Blume–Capel model on the two-sublattice honeycomb lattice, with J₁, J₂, J₂′ and D

The infinite two-sublattice honeycomb lattice consists of the integer points (x, y) with x − y ≡ 1 (type A) or 2 (type B) mod 3, with metric R² = x² + xy + y². Each site has a spin S = 0 or ±1, and H = Σ J SᵢSⱼ + Σ D Sᵢ², counting each pair once, with couplings labelled by symmetry class.

class | R² | example | pairs per site
1 | 1 | (1,0) to (0,1), A–B | 3/2
2 | 3 | (1,0) to (0,2), A–A | 3/2
2′ | 3 | (2,0) to (0,1), B–B | 3/2

Bound the ground-state energy per site, E₀, for (J₁, J₂, J₂′, D) = (4, 1, 1, 3), (4, 3, −2, 1), (6, 2, 1, 2) and (5, −1, 2, 4).

With spatial averages Q = ⟨S²⟩ and C = ⟨SᵢSⱼ⟩, the energy per site is E = (3/2)J₁C₁ + (3/2)J₂C₂ + (3/2)J₂′C₂′ + (1/2)DQ_A + (1/2)DQ_B. An inequality that holds in every state of a small cluster can be averaged over all the cluster's symmetry images. That makes it a linear constraint on these moments in any configuration, periodic or not. Below, a, b, c, … are the values on a cluster's sites, in order, and brackets give the classes of their pairs. Each step adds a constraint that the last optimum violates, and minimizes E again. The steps were picked from a wider search, with the final certificate known.

For (4, 1, 1, 3), E = (3/2)Q_A + (3/2)Q_B + 6C₁ + (3/2)C₂ + (3/2)C₂′. Term by term, E ≥ −9 at the moments (Q_A, Q_B, C₁, C₂, C₂′) = (0, 0, −1, −1, −1).
On the pair a (1,0), b (0,1) [types AB; in class 1], b² + ab ≥ 0 in all 3² states, so L₁ = Q_B + C₁ ≥ 0. It was −1 at the last optimum; now linear programming gives E ≥ −15/2 at (0, 1, −1, −1, −1).
On the sites of L₁, a² + ab ≥ 0 in all 3² states, so L₂ = Q_A + C₁ ≥ 0. It was −1; now E ≥ −6 at (1, 1, −1, −1, −1).
On the centred triangle a (1,−1), b (1,0), c (2,0), d (0,1) [types BABB], add these lines, whose means follow the arrows:
  6b² → 6Q_A
  a² + c² + d² → 3Q_B
  5(ab + bc + bd) → 15C₁
  2(ac + ad + cd) → 6C₂′
Over 3⁴ states the least sum is 0, so L₃ = 2Q_A + Q_B + 5C₁ + 2C₂′ ≥ 0. It was −4; now E ≥ −3 at (1, 1, −1, −1, 1).
On the centred triangle a (1,0), b (−1,1), c (0,1), d (0,2) [types AABA], add:
  a² + b² + d² → 3Q_A
  2c² → 2Q_B
  3(ac + bc + cd) → 9C₁
  2(ab + ad + bd) → 6C₂
Over 3⁴ states the least sum is 0, so L₄ = 3Q_A + 2Q_B + 9C₁ + 6C₂ ≥ 0. It was −10; now E ≥ −3/4 at (1, 0, 0, −1/2, −1).
On the centred triangle a (1,0), b (−1,1), c (0,1), d (0,2) [types AABA; ac, bc, cd in class 1; ab, ad, bd in 2], 2c² + ab + 2ac + ad + 2bc + bd + 2cd ≥ −1 in all 3⁴ states, so L₅ = 1 + 2Q_B + 6C₁ + 3C₂ ≥ 0. It was −1/2; now E ≥ −4/7 at (16/21, 0, 2/21, −11/21, −1).
On the sites of L₃, add:
  2b² → 2Q_A
  a² + c² + d² → 3Q_B
  3(ab + bc + bd) → 9C₁
  2(ac + ad + cd) → 6C₂′
Over 3⁴ states the least sum is 0, so L₆ = 2Q_A + 3Q_B + 9C₁ + 6C₂′ ≥ 0. It was −76/21; now E ≥ −7/20 at (4/5, 1, −8/15, 1/15, 1/30).
On the centred triangle a (1,−1), b (1,0), c (2,0), d (0,1) [types BABB; ab, bc, bd in 1; ac, ad, cd in 2′], 2b² + 2ab + ac + ad + 2bc + 2bd + cd ≥ −1 in all 3⁴ states, so L₇ = 1 + 2Q_A + 6C₁ + 3C₂′ ≥ 0. It was −1/2; now E ≥ −1/3 at (2/3, 2/3, −4/9, 1/9, 1/9).
The certificate is E + 1/3 = (1/2)L₃ + (1/10)L₄ + (3/10)L₅ + (1/15)L₆ + (1/30)L₇, in which no term is negative. From above, a search of periodic cells suggests S = −1 at (−1,0), (1,0), (0,2), (0,4); S = +1 at (0,−1), (2,0), (0,1), (1,3); otherwise S = 0, with periods (3,−3), (3,3) (12-site cell). Per cell SᵢSⱼ sums to −8 over 18, 2 over 18 and 2 over 18 pairs, which matches the optimum, so E₀ = −1/3.
Relative to the ordering energy (a uniformly random configuration’s energy minus this one’s), 2 + 1/3 = 7/3, the gap went 371%, 307%, 243%, 114%, 18%, 10%, 0.71%, 0, and dropping one constraint reopens it to 7.1% (L₃), 14% (L₄), 11% (L₅), 10% (L₆) or 0.71% (L₇). As Q_B = 2/3 + (1/2)L₃ + (1/6)L₆ − (2/3)L₇, any configuration within ε of E₀ has 2/3 − 20ε ≤ Q_B ≤ 2/3 + (5/2)ε.

For (4, 3, −2, 1), E = (1/2)Q_A + (1/2)Q_B + 6C₁ + (9/2)C₂ − 3C₂′. With L₁ to L₇, E ≥ −35/6 at (1, 1, 1/9, −1, 1).
On (1,0), (−1,1), (0,2) [types AAA; all pairs in class 2], ab + ac + bc ≥ −1 in all 3³ states, so L₈ = 1 + 3C₂ ≥ 0. It was −2; now E ≥ −11/2 at (1, 1, −1/3, −1/3, 1).
The certificate is E + 11/2 = (2/3)L₄ + (1/6)L₈ + (3/2)(1 − Q_A) + (5/6)(1 − Q_B) + 3(1 − C₂′). Take S = −1 at (1,0), (0,2); otherwise S = +1, with periods (3,0), (0,3) (6-site √3×√3 cell). Per cell SᵢSⱼ sums to −3 over 9, −3 over 9 and 9 over 9 pairs, which matches the optimum, so E₀ = −11/2.
Relative to the ordering energy, 2/3 + 11/2 = 37/6, the gap went 5.4%, 0, and dropping one constraint reopens it to 5.4% (L₄) or 5.4% (L₈). For general couplings the multipliers are J₁/6 on L₄, (3J₂ − 2J₁)/6 on L₈, (J₁ − D)/2 on (1 − Q_A), (2J₁ − 3D)/6 on (1 − Q_B) and −3J₂′/2 on (1 − C₂′). Varying J₂′ alone, the proof holds for J₂′ ≤ 0. Above 0 the structure is beaten by S = −1 where x + y ≡ 0 mod 2; otherwise S = +1 (4-site cell), with moments (1, 1, −1/3, −1/3, −1/3).

For (6, 2, 1, 2), E = Q_A + Q_B + 9C₁ + 3C₂ + (3/2)C₂′. With L₁ to L₈, E ≥ −5/2 at (2/3, 1, −2/3, 1/3, 5/9).
The certificate is E + 5/2 = L₅ + (1/2)L₇ + (1 − Q_B). Take S = +1 on type A and S = −1 on type B. Per cell SᵢSⱼ sums to −3 over 3, 3 over 3 and 3 over 3 pairs, and the moments are (1, 1, −1, 1, 1), so E₀ = −5/2.
Relative to the ordering energy, 4/3 + 5/2 = 23/6, dropping one constraint reopens the gap to 26% (L₅) or 6.5% (L₇).

For (5, −1, 2, 4), E = 2Q_A + 2Q_B + (15/2)C₁ − (3/2)C₂ + 3C₂′. With L₁ to L₈, E ≥ −13/6 at (1, 2/3, −2/3, 1, 1/3).
The certificate is E + 13/6 = (3/2)L₁ + (1/4)L₃ + (1/12)L₆ + (2/3)L₇ + (3/2)(1 − C₂). Take S = 0 at (0,1); S = −1 at (2,0), (1,2); otherwise S = +1, with periods (3,0), (0,3) (6-site √3×√3 cell). Per cell SᵢSⱼ sums to −6 over 9, 9 over 9 and 3 over 9 pairs, which matches the optimum, so E₀ = −13/6.
Relative to the ordering energy, 8/3 + 13/6 = 29/6, dropping one constraint reopens the gap to 6.9% (L₁), 1.7% (L₃) or 6.9% (L₆). Dropping just L₇ costs nothing. The simpler choice of S = +1 on type A and S = −1 on type B has moments (1, 1, −1, 1, 1), so the certificate's nonzero term is L₆ = 2, and it lies (1/12)·2 = 1/6 above the lower bound.

The searches whose results were kept took 0.1 s, with candidate clusters and inequalities already listed.